Extinction rate of a population with threshold infection and pair reproduction

Each site of an infinite chain is empty (0) or holds a particle (1). Strings of adjacent sites change as follows:
1 → 0 at rate 1
100 → 110, 001 → 011 and 101 → 111 at rate 0.5 each
110 → 111 and 011 → 111 at rate 0.25 each
Bound the gap α above the empty state: the supremum of the rates at which the mean particle number decays exponentially from every finite start.

Bounds are rounded outwards (lower ones down, upper ones up). The percentage width comes from the printed bounds.

Let [w] count the occurrences of a pattern w, with * for any site, and let a prime denote the expected rate of change. Empty sites can be eliminated, as in [10] = [1] − [11]. Then
[1]′ = −0.5[11] − 0.5[1*1]
[11]′ = [1] − 2.5[11] − 0.5[111] + 0.25[1*11] + 0.25[11*1] − 0.5[1111]
[1*1]′ = 1.5[11] − 2[1*1] − 1.5[111] + [1**1] − [1*11] − [11*1] + [1111] + 0.25[1**11] − 0.25[1*111] + 0.25[11**1] − 0.25[111*1]
[111]′ = 1.5[11] + 0.5[1*1] − 5[111] + 0.25[1*11] + 0.25[11*1] − 0.5[1111] + 0.5[11*11] − 0.5[11111]

Lower bounds. These equations need not close. It is enough to find a combination F, at least a multiple of the particle number, with F′ ≤ −γF in every finite configuration; then α ≥ γ.
- F = [1] has F′ = −0.5[11] − 0.5[1*1]. On the configurations 1, 11, 101, 111, 1001, 1011, 1101, 1111, −F′/F is 0, 0.25, 0.25, 0.50, 0, 0.33, 0.33, 0.63. In general −F′ = 0.5[11] + 0.5[101] + 0.5[111] ≥ 0, which does not show decay.
- F = 4[1] − [11] = 3[1] + [01] has F′ = −[1] + 0.5[11] − 2[1*1] + 0.5[111] − 0.25[1*11] − 0.25[11*1] + 0.5[1111]. On the configurations 1, 11, 101, 111, 1001, 1011, 1101, 1111, −F′/F is 0.25, 0.21, 0.50, 0.35, 0.25, 0.43, 0.43, 0.42. In general −F′ − 0.21F = 0.015[1] + 2.145[101] + 1.355[111] + 0.145[0010] + 0.105[1011] + 0.25[1101] ≥ 0, so α ≥ 0.21.
- F = 50[1] − 16[11] − 13[1*1] + 6[111] = 27[1] + 10[01] + 13[001] + 7[011] has F′ = −16[1] + 4.5[11] + 4[1*1] − 2.5[111] − 13[1**1] + 10.5[1*11] + 10.5[11*1] − 8[1111] − 3.25[1**11] + 3.25[1*111] − 3.25[11**1] + 3[11*11] + 3.25[111*1] − 3[11111]. On the configurations 1, 11, 101, 111, 1001, 1011, 1101, 1111, −F′/F is 0.32, 0.33, 0.32, 0.34, 0.45, 0.35, 0.35, 0.34. In general −F′ − 0.32F = 0.62[11] + 0.16[101] + 0.74[111] + 13[1001] + 2.5[1011] + 2.5[1101] + 3.25[10011] + 3.25[11001] + 3.5[11011] ≥ 0, so α ≥ 0.32.

Upper bounds. Ending the process once its particles span more than 3 sites only speeds the decay. The shapes 1, 11, 101, 111 then have the generator G = [[−2,1,0,0], [2,−3.5,0,1.5], [2,0,−3.5,0.5], [0,2,1,−4.5]]. The vector f = (18, 22, 16, 16) has −Gf = (14, 17, 12, 12) ≤ 0.778f, so α ≤ 0.778. Widths 2, 4, 6, 9, 12 with f optimized give 1.15, 0.585, 0.430, 0.365, 0.3501 (the last in 4 s).

An F with F′ ≥ −γF likewise gives α ≤ γ. Linear programs over the patterns up to each length, verified in integers, give:
length | α ≥ | α ≤ | seconds
1 | none | 1.00 | 0.2
2 | 0.219 | 0.720 | 0.2
3 | 0.329 | 0.486 | 0.2
4 | 0.339 | 0.425 | 0.2
5 | 0.3435 | 0.390 | 0.3
6 | 0.3446 | 0.372 | 0.6
8 | 0.3451 | 0.3547 | 11

So 0.3451 ≤ α ≤ 0.3501, a width of 1.4% of the upper bound. Of the lengths tried, 2 is the first to prove exponential extinction.